Temple and Schur bounds for Cu₂Ni₂ as a square

Sites 1, 4 are Cu²⁺ (s = 1/2); sites 2, 3 are Ni²⁺ (s = 1). H = Σ J Sᵢ·Sⱼ over 4 bonds (model values, cm⁻¹):
J = 20 on 1–2, 3–4
J = 15 on 1–4
J = −8 on 2–3
Bound E(S), the lowest energy of total spin S, and find the ground state's spin.

Bounds are rounded outwards (lower ones down, upper ones up), and the squared elements w and the terms of Schur's sum are rounded up. Errors and differences come from the printed numbers.

With S(…) summing spins, H is H₀ = 20 S₁·S₂ + 20 S₃·S₄ plus V = 15 S₁·S₄ − 8 S₂·S₃. If S(1,2) and S(3,4) have spins a and b, H₀ has Kambe's levels ε = 10 a(a+1) + 10 b(b+1) − 55. Piece by piece,
  15 S₁·S₄ ≥ −15×(1/2)×(1/2 + 1) = −11.25
  −8 S₂·S₃ ≥ −8×1×1 = −8
So V ≥ −11.25 − 8 = −19.25.

By Weyl, a sector's nth level is at least its nth ε − 19.25; ρ is this bound for n = 2. Its first Kambe state has ⟨H⟩ = η ≥ E, where each bond of V adds J × projection factors × the dot product of the groups it joins. V's squared elements w to other states follow from 6j symbols, and only nonzero ones are listed. Temple gives E ≥ η − Σw/(ρ − η) if η < ρ. The Schur complement gives E ≥ L if L < ρ and Σ w/(ε − 19.25 − L) ≤ η − L.

S = 1, 4 multiplets: (a, b) = (1/2, 1/2) at ε = −40, (1/2, 3/2) at −10, (3/2, 1/2) at −10, (3/2, 3/2) at 20.
  η = −40 + 15×(−1/3)×(−1/3)×(1/4) − 8×(4/3)×(4/3)×(1/4) = −1553/36, between −43.1389 and −43.1388, and ρ = −29.25.
  To (1/2, 3/2) at −10: w = (15 − 4×8)²×2/81 < 7.136
  To (3/2, 1/2) at −10: w = (15 − 4×8)²×2/81 < 7.136
  To (3/2, 3/2) at 20: w = (15 − 8)²×10/81 < 6.05
  Temple: E ≥ −43.1389 − 20.322/13.8888 ≥ −44.603.
  Schur: L = −44.227 works, as 7.136/14.977 + 7.136/14.977 + 6.05/44.977 ≤ 0.4765 + 0.4765 + 0.1346 = 1.0876 ≤ 1.0881.

S = 0, 2 multiplets: (a, b) = (1/2, 1/2) at ε = −40, (3/2, 3/2) at 20.
  η = −40 + 15×(−1/3)×(−1/3)×(−3/4) − 8×(4/3)×(4/3)×(−3/4) = −367/12, between −30.5834 and −30.5833, and ρ = 0.75.
  To (3/2, 3/2) at 20: w = (15 − 8)²×2/9 < 10.89
  Temple: E ≥ −30.5834 − 10.89/31.3333 ≥ −30.931.
  Schur: L = −30.928 works, as 10.89/31.678 ≤ 0.3438 ≤ 0.3446.

Diagonalization certifies −43.5005 ≤ E(1) ≤ −43.5004. Errors from that upper end, relative to η − E ≈ −43.1388 + 43.5004 = 0.3616, with Schur and Ritz keeping the lowest Kambe states exactly:
  Weyl: ≥ −59.25 (4356%)
  Temple: ≥ −44.603 (305%)
  1 state: ≥ −44.227 (201%), ≤ −43.1388 (100%)
  3 states: ≥ −43.521 (5.7%), ≤ −43.465 (9.8%)
Second-order perturbation theory, −43.1388 − 7.136/30 − 7.136/30 − 6.05/60 ≈ −43.715, is too low by 59% of η − E.

For other spins Weyl gives E(2) ≥ −29.25 from (1/2, 3/2), E(3) ≥ 0.75 from (3/2, 3/2). So S = 1 is lowest, by between −30.928 + 43.5004 = 12.5724 and −30.5833 + 43.5005 = 12.9172 cm⁻¹.